The best shape of cluster for the Hubbard model on a branched chain with three sites per cell at n = 8/9

Spin-½ electrons move on an infinite one-dimensional lattice with sites A, B and C in each cell. Each cell's bonds, with the far end's cell offset in brackets, are of two types:
  α: A–C, B–C
  β: C–C(1)
Coordination numbers are 1 for A and B, and 4 for C.

  H = −Σ_bonds t T_ij + Σ_sites U d_i,

with T_ij = Σ_σ (c†_iσ c_jσ + h.c.), n_i = n_i↑ + n_i↓ and d_i = n_i↑ n_i↓. Here t = 1 and U = 4. There are n = 8/9 electrons per site, or 8/3 per cell, and e is the ground-state energy per site.

Which of these clusters of six sites gives the highest lower bound on e? Sites are named by position, so B1 is site B of cell 1.
  (a) A0 C0 C1 C2 C3 C4
  (b) C0 C1 A2 C2 C3 C4
  (c) A0 C0 C1 C2 A3 C3
  (d) A0 B0 C0 C1 C2 C3
  (e) A0 C0 C1 A2 C2 C3
  (f) C0 A1 C1 A2 C2 C3
  (g) A0 B0 C0 A1 C1 C2
  (h) A0 C0 A1 B1 C1 C2
  (i) A0 B0 C0 A1 B1 C1

Bounds are rounded outwards (lower ones down, upper ones up). Gaps come from the printed numbers.

Averaging a ground state over the lattice's symmetries keeps its energy and gives equivalent terms equal means. The equivalent sites are A ~ B. So if a cluster operator h has the same total coefficient, for each type of term, as one cell of H − μ Σ n_i, then 3e − (8/3)μ = ⟨h⟩, which is at least the lowest level λ of h over all sectors of particle number and Sᶻ. Each bound has its own best μ, and a cluster's means refer to a mixture of the lowest states of h with the right density. A cell has two α bonds and one β bond, so with the sites numbered as listed, equal weights are:
cluster | bonds | shape | weight of a bond (α, β) | of a site (A, C)
(a) | α 12, β 23 34 45 56 | path | 2, 1/4 | 2, 1/5
(b) | α 34, β 12 24 45 56 | tree | 2, 1/4 | 2, 1/5
(c) | α 12 56, β 23 34 46 | path | 1, 1/3 | 1, 1/4
(d) | α 13 23, β 34 45 56 | tree | 1, 1/3 | 1, 1/4
(e) | α 12 45, β 23 35 56 | tree | 1, 1/3 | 1, 1/4
(f) | α 23 45, β 13 35 56 | tree | 1, 1/3 | 1, 1/4
(g) | α 13 23 45, β 35 56 | tree | 2/3, 1/2 | 2/3, 1/3
(h) | α 12 35 45, β 25 56 | tree | 2/3, 1/2 | 2/3, 1/3
(i) | α 13 23 46 56, β 36 | tree | 1/2, 1 | 1/2, 1/2

Upper bounds come from trial states. Uncorrelated sites, filled at random so as to minimize just the on-site terms, have energy 0. A Hartree–Fock state in a tripled cell (local spins up to 0.43, hardly any net spin, densities that differ by up to 0.22 on equivalent sites) gives e ≤ −0.5337. Matrix-product states of bond dimension 16, 40 and 100 give e ≤ −0.6071, −0.6100 and −0.6102. A gap is the distance from a lower bound to −0.6102, relative to the energy 0.6102 gained over the uncorrelated sites.

Each bound is at its best μ. N lists the particle numbers in one optimal mixture, with uncertified probabilities.
cluster | equal weights | optimized weights | gap | N | seconds
(a) | −1.1360 | −0.9601 | 57% | 5 (0.44), 6 (0.56) | 0.7
(b) | −1.1172 | −0.8813 | 44% | 5 (0.39), 6 (0.61) | 0.5
(c) | −1.0113 | −0.9508 | 56% | 5 (0.49), 6 (0.51) | 0.2
(d) | −0.8429 | −0.7492 | 23% | 5 (0.74), 6 (0.26) | 0.4
(e) | −0.9447 | −0.8800 | 44% | 5 (0.49), 6 (0.51) | 0.5
(f) | −0.9252 | −0.8491 | 39% | 5 (0.48), 6 (0.52) | 0.3
(g) | −0.7728 | −0.7227 | 18% | 5 (0.67), 6 (0.33) | 0.4
(h) | −0.7620 | −0.6587 | 7.9% | 5 (0.74), 6 (0.26) | 0.5
(i) | −0.7215 | −0.7215 | 18% | 5 (0.67), 6 (0.33) | 0.1

Cluster (h) is best after optimization, while with equal weights (i) is best. Reweighting helps (b) most, by 0.2359.

The weights of (a), at μ = 0.79, round to
  h = −2 T_12 − 0.95 T_23 − 0.04 T_34 − 0.01 T_45 + 8 d_1 + 3.31 d_2 + 0.6 d_3 + 0.07 d_4 + 0.02 d_5 − 1.58 n_1 − 0.53 n_2 − 0.24 n_3 − 0.01 n_4 − 0.01 n_5.
With 0, 1, 2, … electrons the lowest levels are about 0.00, −3.24, −4.92, −4.969, −4.987, −4.987, −4.987, −4.987, −4.974, −4.89, −4.28, −0.07, 7.26. The proved minimum gives e ≥ [−4.9871 + 0.79 × 8/3]/3 ≥ −0.9602. A separate certificate, not shown, has less rounded coefficients, and its own minimum over all particle numbers gives −0.9601.

For (h), at μ = 0.72, h is the sum over rows of the coefficient times the average of the operators.
operators | equal share | mean at equal shares (uncertified) | optimized coefficient, rounded
T_ij on α bonds, total −2:
  T_12 | 1/3 | 1.53 | −0.02
  T_35, T_45 | 2/3 | 0.92 | −1.98
T_ij on β bonds, total −1:
  T_25 | 1/2 | 0.61 | −0.51
  T_56 | 1/2 | 1.01 | −0.49
d_i on A and B, total 8:
  d_1 | 1/3 | 0.07 | 0.1
  d_3, d_4 | 2/3 | 0.03 | 7.9
d_i on C, total 4:
  d_2 | 1/3 | 0.14 | 0.16
  d_5 | 1/3 | 0.15 | 3.79
  d_6 | 1/3 | 0.03 | 0.05
n_i on A and B, total −1.44:
  n_1 | 1/3 | 0.91 | −0.01
  n_3, n_4 | 2/3 | 0.89 | −1.43
n_i on C, total −0.72:
  n_2 | 1/3 | 1.02 | −0.03
  n_5 | 1/3 | 0.89 | −0.67
  n_6 | 1/3 | 0.69 | −0.02
The levels are about 0.00, −2.21, −3.64, −3.856, −3.888, −3.899, −3.896, −3.83, −3.73, −3.31, −0.79, 3.05, 7.68. The proved minimum gives e ≥ [−3.8988 + 0.72 × 8/3]/3 = −0.6596. A separate certificate with less rounded coefficients gives −0.6587. Equal weights let ⟨T_12⟩ exceed ⟨T_35⟩ by 0.61, and the optimum brings both to about 0.89.

The gap 0.0485 of (h) splits among the terms of H by the difference of their uncertified means:
term | coefficient per site | mean in the bound | in the best trial state | part of the gap
T_ij on α bonds | −2/3 | 0.89437 | 0.94192 | −0.032
T_ij on β bonds | −1/3 | 0.81052 | 0.64911 | 0.054
d_i on A and B | 8/3 | 0.03196 | 0.03441 | 0.007
d_i on C | 4/3 | 0.09188 | 0.10675 | 0.020

Two shapes can share H, each adding its own λ. Pairing (h) with (a), (b), (c), (d), (e), (f), (g) or (i) gains nothing at this precision.

Result: −0.6587 ≤ e ≤ −0.6102, a gap of 7.9%. The lower bound comes from the separate certificate for cluster (h). The best mean-field energy found, −0.5337, is too high by 0.0765 to 0.1250.

With U tripled, the optimized bounds become (a) −0.6139, (b) −0.5643, (c) −0.6059, (d) −0.5027, (e) −0.5639, (f) −0.5362, (g) −0.4794, (h) −0.4574 and (i) −0.4897, so the lead is unchanged.